Two qubits with ZZ coupling, and one mode with tilted coupling

With Pauli matrices X, Y, Z and an untruncated oscillator a, in units of a's quantum,
H = 0.5(Z₁ + Z₂) + Z₁Z₂ + a†a + (0.4(X₁ − X₂) + 0.2(Z₁ − Z₂))(a + a†).
Bound the ground energy E from below, by sums of squares and by constraints on the ground state's moments.

Bounds are rounded outwards (lower ones down, upper ones up). Gaps and percentages come from the printed numbers, unless stated otherwise.

H is real and commutes with the relabelling (2 → 1, 1 → 2, a → −a). A Ritz state with up to 10 quanta gives E ≤ −1.46643882, which is S ≈ 0.466 below the uncoupled level at −1.000. Dropping the square A†A with A = 0.4(X₁ − X₂) + 0.2(Z₁ − Z₂) + a leaves −0.4 + 0.5(Z₁ + Z₂) + 0.32X₁X₂ + 0.16(X₁Z₂ + Z₁X₂) + 1.08Z₁Z₂, so E ≥ −1.8000, a gap of 0.72 S.

Any other squares A†A may be dropped too, if what remains acts on the qubits alone. Letting A combine a, a† and qubit operators of the same symmetry gives −1.5231, closing 83% of that gap. Further terms in A, the best pair first, with the runners-up in brackets:
Y₁Y₂a and Y₁Y₂a†: −1.4789, 96% closed (in their place, the pair with Z₁Z₂a would reach about −1.5002 and that with X₁X₂a −1.5025).

Pruned and rounded, such a certificate is H = R + Σ Qᵢⱼvᵢ†vⱼ, with Q positive semidefinite and given by its lower triangle:
v = (X₁ − X₂, i(Y₁ − Y₂), i(X₁Y₂ − Y₁X₂), i(Y₁Z₂ − Z₁Y₂), a, a†, Y₁Y₂a, Y₁Y₂a†),
Q = [0.103; −0.012, 0.002; −0.008, 0.001, 0.048; −0.111, 0.013, 0.055, 0.166; 0.031, −0.004, 0.008, −0.023, 0.015; 0.051, −0.006, 0.008, −0.043, 0.018, 0.03; −0.07, 0.008, 0.208, 0.275, 0.028, 0.019, 0.926; −0.05, 0.006, −0.008, 0.043, −0.019, −0.028, −0.018, 0.029].
Expanding reproduces H's terms with oscillators, here up to adjoints and relabelling:
X₁a: 0.031 + 0.051 + 0.275 + 0.043 = 0.4
Z₁a: 0.208 − 0.008 = 0.2
a†a: 0.015 + 0.03 + 0.926 + 0.029 = 1
iY₁a: 0.004 − 0.006 + 0.008 − 0.006 = 0
iX₁Y₂a: −0.008 + 0.008 = 0
iY₁Z₂a: 0.07 − 0.05 + 0.023 − 0.043 = 0
a²: 0.018 − 0.018 = 0
Y₁Y₂a²: −0.019 + 0.019 = 0
Y₁Y₂a†a: 2·0.028 − 2·0.028 = 0
What remains is R = −0.697 + 0.002(X₁ + X₂) + 0.45(Z₁ + Z₂) + 0.538X₁X₂ + 0.126(X₁Z₂ + Z₁X₂) − 0.384Y₁Y₂ + 0.652Z₁Z₂, whose lowest eigenvalue gives E ≥ −1.508. This short version closes 88% of the first gap.

Allowing every A that is linear in the oscillator is the same as minimizing ⟨H⟩ over moments of degree 2 with all ⟨A†A⟩ ≥ 0, and gives −1.4771. An eigenstate also has ⟨[H, O]⟩ = 0, which that optimum violates. Of the most violated cases, these four gain most, with shares from unrounded bounds:
[H, Z₁a] = −0.2 − 0.4iY₁ + 0.4Z₁X₂ + 0.2Z₁Z₂ − Z₁a − 0.8i(Y₁a² + Y₁a†a) has the mean 0.032. Imposed alone, it closes 9.1% of what is left.
[H, X₁a] = −0.4 + 0.2iY₁ + 0.4X₁X₂ + 0.2X₁Z₂ − X₁a + iY₁a + 2iY₁Z₂a + 0.4i(Y₁a² + Y₁a†a) has the mean 0.032. Imposed alone, it closes 7.3% of what is left.
[H, iX₁Y₂a] = −0.4iY₂ − 0.2(X₁X₂ + Y₁Y₂) + 0.4X₁Z₂ + X₁X₂a − Y₁Y₂a − iX₁Y₂a − 0.4(X₁X₂a² + X₁X₂a†a + Y₁Y₂a² + Y₁Y₂a†a) + 0.8(X₁Z₂a² + X₁Z₂a†a) has the mean 0.032. Imposed alone, it closes 1.5% of what is left.
[H, iY₁Z₂a] = 0.2iY₁ + 0.2X₁Z₂ − 0.4(Y₁Y₂ + Z₁Z₂) + 2X₁a + X₁Z₂a − iY₁Z₂a + 0.4(X₁Z₂a² + X₁Z₂a†a) − 0.8(Y₁Y₂a² + Y₁Y₂a†a + Z₁Z₂a² + Z₁Z₂a†a) has the mean 0.032. Imposed alone, it closes under 1% of what is left.
A ground state has ⟨O†[H, O]⟩ ≥ 0 as well, since O cannot lower its energy. One case limits the fourth moment:
O = a²: ⟨0.8(X₁a†²a − X₂a†²a) + 0.4(Z₁a†²a − Z₂a†²a) + 2a†²a²⟩ ≤ 0.

In the table O runs over the products whose commutator fits the degree, and ⟨Oᵢ†[H, Oⱼ]⟩ is a positive matrix.
constraints | moments | lower bound | gap/S | time
degree 2: squares | 29 | −1.4771 | 0.023 | 10 ms
and [H, O] | 29 | −1.4726 | 0.013 | 20 ms
and O†[H, O] | 29 | −1.4726 | 0.013 | 30 ms
degree 4: squares alone | 68 | −1.4771 | 0.023 | 60 ms
and O†[H, O] for O = a² | 68 | −1.46660 | 3.5e-4 | 40 ms
and [H, O] | 68 | −1.4664429 | 8.8e-6 | 40 ms
and O†[H, O] | 68 | −1.46643938* | 1.2e-6 | 0.2 s
*Proved, but the solver was too inaccurate to tell whether these constraints give more.
Squares of degree 4 alone gain nothing, as their quartic terms cannot cancel. The solver's residuals are bounded with the ground state's ‖aᵏψ‖ ≤ 1.2ᵏ, which follows from taking those powers for O. Maximizing ⟨H⟩ under the last row's constraints gives E ≤ −1.4664373 with no trial state.

With ⟨H⟩ held below the Ritz bound, the sixth row encloses these moments of the equal mixture of ground states:
moment | first row's optimum (uncertified) | proved
⟨Z₁⟩ | −0.058 | [−0.0592, −0.0591]
⟨Z₁Z₂⟩ | −0.766 | [−0.7716, −0.7714]
⟨X₁a⟩ | −0.473 | [−0.4447, −0.4445]
⟨Z₁a⟩ | −0.473 | [−0.4626, −0.4624]
⟨a²⟩ | 0.568 | [0.5406, 0.5407]
⟨a†a⟩ | 0.483 | [0.4455, 0.4457]